Orientation of ³⁹K¹⁹⁷Au in 3 kV/cm and 5 GW/cm²

Treat ³⁹K¹⁹⁷Au as a rigid linear rotor with B = 1.802 GHz. A static field of 3 kV/cm acts on its dipole of 9.38 D, and a nonresonant laser of 5 GW/cm², polarized along that field, acts on its polarizability anisotropy of 7.7 Å³ (B3LYP/def2-TZVPPD). The coupling is 0.5034 GHz per D·kV/cm and 0.3163 GHz per Å³·GW/cm². In units of B, rounded, with constants dropped and nuclear spin ignored,

H = J² − 7.86 cos θ − 6.76 cos²θ,

where θ is the angle between axis and field. The angular momentum J has projection M = 0 on the field. Bound the lowest energy E in this sector, and its ⟨cos θ⟩. All claims are about this model, not about experiment.

Bounds, including derived ones and the tabulated min U and max U, are rounded outwards (lower ones down, upper ones up). Slacks come from the printed numbers.

Put c = cos θ and write the state's θ dependence as f(c). Then H takes f to −(1 − c²)f″ + 2cf′ + (−7.86c − 6.76c²)f. Dropping the derivatives gives E ≥ −14.62, from c = 1. The field-free state f = 1 has ⟨c⟩ = 0 and ⟨c²⟩ = 1/3, so E ≤ −2.253.

For f = exp(∫W dc) the local energy is

U = −7.86c − 6.76c² + 2cW − (1 − c²)(W′ + W²),

and Barta's inequalities put E between its least and greatest values on [−1, 1]. The least is concave in W, so finding a good polynomial W is a convex problem.

W = 2.84 gives U = −8.0656 − 2.18c + 1.3056c², with minimum −8.9756 at c = 0.83.

W = 2.9575 − 0.119c gives U ≈ −8.627806 − 1.241115c + 1.615645c² − 0.703885c³ + 0.014161c⁴, with minima −8.94299 at c = 0.69 and −8.94300 at c = 1.

W = 3.01807 − 0.2454c + 0.069c² gives U ≈ −8.863347 − 0.480591c + 1.135832c² − 1.171404c³ + 0.471954c⁴ − 0.033865c⁵ + 0.004761c⁶, with minima −8.93764 at c = 0.48 and −8.93763 at c = 0.9.

In the table, Ritz's upper bound uses a polynomial f of one degree more than W. Degree 25 gives E ≤ −8.93635709, which is 6.68 below the field-free state's energy. Slack is the distance from min U up to that bound, relative to 6.68. The moments are those of the dual optimum, an uncertified distribution on the lowest points of U.

degree of W | min U | slack | max U | Ritz | ⟨c⟩ | ⟨c²⟩ | time
0 | −8.976 | 0.59% | −4.5 | −6.6 | 0.839 | 0.704 | 40 ms
1 | −8.9430 | 0.099% | −5.0 | −8.41 | 0.829 | 0.712 | 60 ms
2 | −8.9377 | 0.020% | −5.5 | −8.853 | 0.828 | 0.713 | 70 ms
3 | −8.93672 | 0.0054% | −6.0 | −8.9280 | 0.827 | 0.713 | 100 ms
5 | −8.936399 | 0.00063% | −6.9 | −8.936330 | 0.827 | 0.713 | 200 ms
7 | −8.9363648 | 0.00012% | −7.7 | −8.93635707 | 0.827 | 0.713 | 400 ms

The state of degree 25 has ⟨c⟩ = 0.827 and ⟨c²⟩ = 0.713. Altogether −8.9363648 ≤ E ≤ −8.93635709, or about −16.10 GHz for ³⁹K¹⁹⁷Au. Barta's lower bound is closer than Ritz's upper one at degree 0, 1, 2 and 3. The constant W = 7.86/2 would make U flat, and the bound exact, if the cos²θ coupling were W² ≈ 15.4 in place of 6.76.

E is concave in the coupling x = 7.86 of cos θ, with slope −⟨cos θ⟩. Lower bounds on either side (each from its own W), with the Ritz bound at x (rounded up), therefore enclose the slope. W of degree 0 gives E ≥ −8.139 at x = 6.86 and E ≥ −9.818 at 8.86, so (−8.139 + 8.936)/1 ≤ ⟨cos θ⟩ ≤ (−8.936 + 9.818)/1, or 0.797 ≤ ⟨cos θ⟩ ≤ 0.882. W of degree 1 gives E ≥ −8.118 at x = 6.86 and E ≥ −9.775 at 8.86, so (−8.118 + 8.936)/1 ≤ ⟨cos θ⟩ ≤ (−8.936 + 9.775)/1, or 0.818 ≤ ⟨cos θ⟩ ≤ 0.839. W of degree 7 gives E ≥ −8.91155 at x = 7.83 and E ≥ −8.961186 at 7.89, so (−8.91155 + 8.936357)/0.03 ≤ ⟨cos θ⟩ ≤ (−8.936357 + 8.961186)/0.03, or 0.82690 ≤ ⟨cos θ⟩ ≤ 0.82764. The mean dipole of ³⁹K¹⁹⁷Au along the field is between 7.7563 and 7.7633 D.

Gaps and ratios use the printed bounds unless stated. Intermediate decimals and uncertified values are each rounded from full precision. The final lower bound is the table's at degree 7.